Testing whether energies add for a quartic single well

(a) A particle on the line has H = −d²/dx² + V with V = x⁴/4 − x³/4 + x²/4 + 2x (ħ²/2m = 1). E₀ is its lowest energy. Let e₁ and e₂ be the corresponding energies with V replaced by V₁ = x⁴/8 − x³/4 and by V₂ = x⁴/8 + x²/4 + 2x. Prove or refute the claim E₀ ≥ e₁ + e₂.
(b) As in (a), with V = x⁴/4 − x³/4 + x²/2 + 2x, V₁ = x⁴/8 + 2x and V₂ = x⁴/8 − x³/4 + x²/2.
(c) As in (a), with V = x⁴/4 − x³/4 + x² + 2x, V₁ = x⁴/8 + 2x and V₂ = x⁴/8 − x³/4 + x².

Bounds are rounded outwards (lower ones down, upper ones up). Percentages and bounds on e₁ + e₂ come from the rounded numbers as printed.

(a) Adding the two Hamiltonians counts the kinetic energy twice, so the claim is not automatic. For real W(x), integrating ‖ψ′ + Wψ‖² by parts gives H = A†A + U, with A = d/dx + W and U = V + W′ − W². As A†A ≥ 0, H ≥ inf U, and a number lies under U if the difference can be written with no negative term.

For V₁. Take ψ = φ = e^(−3(x − 3/4)²/8), so that ψ′/φ = 9/16 − 3x/4. Averaging over the normalized φ², x is Gaussian with mean 3/4 and variance 2/3, so ⟨x⟩ = 3/4, ⟨x²⟩ = 59/48, ⟨x³⟩ = 123/64 and ⟨x⁴⟩ = 2995/768. Then
  kinetic = ⟨9x²/16 − 27x/32 + 81/256⟩ = 177/256 − 81/128 + 81/256 = 3/8
  potential = ⟨x⁴/8 − x³/4⟩ = 2995/6144 − 123/256 = 43/6144
and e₁ ≤ 3/8 + 43/6144 = 2347/6144 < 0.39.

For V₂. Take ψ = φ = e^(−2(x + 7/6)²/3), so that ψ′/φ = −4x/3 − 14/9. Averaging over the normalized φ², x is Gaussian with mean −7/6 and variance 3/8, so ⟨x⟩ = −7/6, ⟨x²⟩ = 125/72 and ⟨x⁴⟩ = 27667/5184. Then
  kinetic = ⟨16x²/9 + 112x/27 + 196/81⟩ = 250/81 − 392/81 + 196/81 = 2/3
  potential = ⟨x⁴/8 + x²/4 + 2x⟩ = 27667/41472 + 125/288 − 7/3 = −51101/41472
and e₂ ≤ 2/3 − 51101/41472 < −0.56.

For V. With W = kx² + bx + a, U = (1/4 − k²)x⁴ − (2bk + 1/4)x³ + (−2ak − b² + 1/4)x² + (−2ab + 2k + 2)x + b − a², and inf U is largest near a = 0.809, b = 0.787 and k = −0.359. For W = −x²/3 + 5x/6 + 5/6,
  W′ = 5/6 − 2x/3 and W² = x⁴/9 − 5x³/9 + 5x²/36 + 25x/18 + 25/36
  U = 5x⁴/36 + 11x³/36 + x²/9 − x/18 + 5/36
  U − 3/25 = 5x⁴/36 + 11x³/36 + x²/9 − x/18 + 17/900 = (5/36)(x² + 11x/10 − 1/4)² + (1/80)(x + 5/6)² + 11/7200 ≥ 0
so E₀ ≥ 3/25 = 0.12.

So e₁ + e₂ ≤ −0.17 < 0.12 ≤ E₀, and the claim is true here. Numerically (uncertified) e₁ ≈ 0.349, e₂ ≈ −0.586 and E₀ ≈ 0.176, so the sum is off by 29% of the zero-point energy (1.43).

(b) For V₁. Take ψ = φ = e^(−3(x + 4/3)²/4), so that ψ′/φ = −3x/2 − 2. Averaging over the normalized φ², x is Gaussian with mean −4/3 and variance 1/3, so ⟨x⟩ = −4/3, ⟨x²⟩ = 19/9 and ⟨x⁴⟩ = 571/81. Then
  kinetic = ⟨9x²/4 + 6x + 4⟩ = 19/4 − 8 + 4 = 3/4
  potential = ⟨x⁴/8 + 2x⟩ = 571/648 − 8/3 = −1157/648
and e₁ ≤ 3/4 − 1157/648 = −671/648 < −1.03.

For V₂. Take ψ = φ = e^(−5(x − 1/3)²/12), so that ψ′/φ = 5/18 − 5x/6. Averaging over the normalized φ², x is Gaussian with mean 1/3 and variance 3/5, so ⟨x⟩ = 1/3, ⟨x²⟩ = 32/45, ⟨x³⟩ = 86/135 and ⟨x⁴⟩ = 3022/2025. Then
  kinetic = ⟨25x²/36 − 25x/54 + 25/324⟩ = 40/81 − 25/162 + 25/324 = 5/12
  potential = ⟨x⁴/8 − x³/4 + x²/2⟩ = 1511/8100 − 43/270 + 16/45 = 3101/8100
and e₂ ≤ 5/12 + 3101/8100 = 1619/2025 < 0.80.

For V. With W = bx + a, U = x⁴/4 − x³/4 + (1/2 − b²)x² + (2 − 2ab)x + b − a², and inf U is largest near a = 0.780 and b = 1.06. For W = x + 2/3,
  W′ = 1 and W² = x² + 4x/3 + 4/9
  U = x⁴/4 − x³/4 − x²/2 + 2x/3 + 5/9
  U + 1/8 = x⁴/4 − x³/4 − x²/2 + 2x/3 + 49/72 = (x + 1)²[(1/4)(x − 3/2)² + 1/16] + (1/8)(x + 2/3)² ≥ 0
so E₀ ≥ −1/8 > −0.13.

So e₁ + e₂ ≤ −0.23 < −0.13 ≤ E₀, and the claim is true here. Numerically (uncertified) e₁ ≈ −1.075, e₂ ≈ 0.787 and E₀ ≈ 0.373, so the sum is off by 46% of the zero-point energy (1.43).

(c) For V₁. Take ψ = φ = e^(−3(x + 4/3)²/4), so that ψ′/φ = −3x/2 − 2. Averaging over the normalized φ², x is Gaussian with mean −4/3 and variance 1/3, so ⟨x⟩ = −4/3, ⟨x²⟩ = 19/9 and ⟨x⁴⟩ = 571/81. Then
  kinetic = ⟨9x²/4 + 6x + 4⟩ = 19/4 − 8 + 4 = 3/4
  potential = ⟨x⁴/8 + 2x⟩ = 571/648 − 8/3 = −1157/648
and e₁ ≤ 3/4 − 1157/648 = −671/648 < −1.03.

For V₂. Take ψ = φ = e^(−(x − 1/6)²/2), so that ψ′/φ = 1/6 − x. Averaging over the normalized φ², x is Gaussian with mean 1/6 and variance 1/2, so ⟨x⟩ = 1/6, ⟨x²⟩ = 19/36, ⟨x³⟩ = 55/216 and ⟨x⁴⟩ = 1081/1296. Then
  kinetic = ⟨x² − x/3 + 1/36⟩ = 19/36 − 1/18 + 1/36 = 1/2
  potential = ⟨x⁴/8 − x³/4 + x²⟩ = 1081/10368 − 55/864 + 19/36 = 5893/10368
and e₂ ≤ 1/2 + 5893/10368 = 11077/10368 < 1.07.

For V. With W = bx + a, U = x⁴/4 − x³/4 + (1 − b²)x² + (2 − 2ab)x + b − a², and inf U is largest near a = 0.716 and b = 1.21. For W = 6x/5 + 3/5,
  W′ = 6/5 and W² = 36x²/25 + 36x/25 + 9/25
  U = x⁴/4 − x³/4 − 11x²/25 + 14x/25 + 21/25
  U − 3/10 = x⁴/4 − x³/4 − 11x²/25 + 14x/25 + 27/50 = (1/4)(x² − x/2 − 13/10)² + (47/400)(x + 1)² + 3x²/100 ≥ 0
so E₀ ≥ 3/10 = 0.3.

So e₁ + e₂ ≤ 0.04 < 0.30 ≤ E₀, and the claim is true here. Numerically (uncertified) e₁ ≈ −1.075, e₂ ≈ 1.056 and E₀ ≈ 0.700, so the sum is off by 49% of the zero-point energy (1.47).